Diffusion coefficient of an exclusion process with neighbour-dependent hopping

Each site of an infinite chain is empty (0) or holds a particle (1). Strings of adjacent sites change at these rates:
0100 ⇌ 0010: 10 both ways
0101 ⇌ 0011: 1 both ways
1100 ⇌ 1010: 2 both ways
1101 ⇌ 1011: 4 both ways
In equilibrium the sites are independent, and 0, 1 have probabilities 1/4, 3/4. Particles are conserved, so there is no gap: if nothing else is conserved, hydrodynamics predicts that a wave of small wave number k relaxes at the rate Dk². Bound the Green–Kubo coefficient D.

Bounds are rounded outwards (lower ones down, upper ones up). Percentages come from the printed bounds, and the one after “at least” is rounded down.

The density is 3/4, and the particle number's variance per site is χ = 3/16. By the Varadhan–Spohn formula, Dχ is the infimum of ΣPc(d + δG)². The sum is over the forward moves, of probability P, rate c and particle displacement d, and δG is the change in any weighted count G of local patterns. G = 0 gives Dχ ≤ (3/256)(10) + (9/256) + (9/256)(2) + (27/256)(4) = 165/256, so D ≤ 55/16.

Upper bounds. Let N count a pattern, with * for any site. Scaling one count optimally removes b²/A, where b = ΣPc·d·δG and A = ΣPc·δG². For G = N(1*11) − N(11*1), the flux Pc, in units of 1/65536, splits by (d, δG) as (1, −1): 2835, (1, 0): 29604, (1, 1): 7263, (1, 2): 2538. The best distinct gains from a pattern of up to 4 sites that contains no 0, alone or less its mirror image:
G | b | A | D ≤
N(11) | −9/256 | 27/256 | 3.375
N(1*1) | 9/256 | 711/2048 | 3.419
N(111) | −27/1024 | 243/1024 | 3.422
N(1*11) | 297/4096 | 513/2048 | 3.326
N(11*1) | −297/4096 | 1971/8192 | 3.321
N(1*11) − N(11*1) | 297/2048 | 0.3090 | 3.075
Together, N(1*11) − N(11*1) and N(11) have A = [[10125,432], [432,3456]]/32768 and b = (297/2048, −9/256). The weights −A⁻¹b = (−0.486, 147/373) remove b·A⁻¹b, and give D ≤ 2.988.

Lower bounds. Take other reversible rates a, of either sign, on the same moves, such that forward minus backward rates in a window equal h(window less its last site) − h(window less its first). Then ΣPa·δG = 0 for every G, and Cauchy–Schwarz gives Dχ ≥ (ΣPad)²/Σ(Pa²/c).
With each rule padded to 4 sites, take a = 1 for 0101→0011, 1 for 1100→1010, 2 for 1101→1011, and otherwise 0. Then h = [*11] − [1*1] + [11*], where brackets test a pattern. So Dχ ≥ (9/32)²/(81/512), and D ≥ 8/3.
With each rule padded to 6 sites, take a = 6 for 001000→000100, 4 for 001001→000101, 4 for 101000→100100, 2 for 101001→100101, 4 for 001010→000110, 5 for 001011→000111, 2 for 101010→100110, 3 for 101011→100111, 4 for 011000→010100, 2 for 011001→010101, 5 for 111000→110100, 3 for 111001→110101, 5 for 011010→010110, 6 for 011011→010111, 6 for 111010→110110, 7 for 111011→110111. Then h = 6[**1**] − 2[**1*1] − 2[**11*] + 3[**111] + 2[*1**1] − 3[*1*11] − 2[*11**] + 3[*111*] + 2[1**1*] − 2[1*1**] − 3[11*1*] + 3[111**]. So Dχ ≥ (243/256)²/(1.7427), and D ≥ 2.757.

Optimizing over all patterns, or all such rates, within a window:
sites | independent choices of a | D ≥ | D ≤ | seconds
2 | – | – | 3.375 | 0.01
3 | – | – | 3.375 | <0.01
4 | 2 | 2.666 | 2.987 | <0.01
5 | – | – | 2.943 | 0.01
6 | 4 | 2.760 | 2.914 | 0.04
7 | – | – | 2.905 | 0.2
8 | 10 | 2.846 | 2.900 | 0.7
10 | 32 | 2.871 | – | 1

So 2.871 ≤ D ≤ 2.900, a width of 1.0% of the upper bound. The uncorrelated estimate G = 0 is too high by at least 18%. With the same rates at other densities (a on 8 sites, G on 7):
density | bound from G = 0 | D ≥ | D ≤
1/4 | 6.438 | 5.582 | 5.752
1/2 | 4.250 | 2.922 | 3.152
9/10 | 3.610 | 3.480 | 3.487
27/28 | 3.836 | 3.810 | 3.812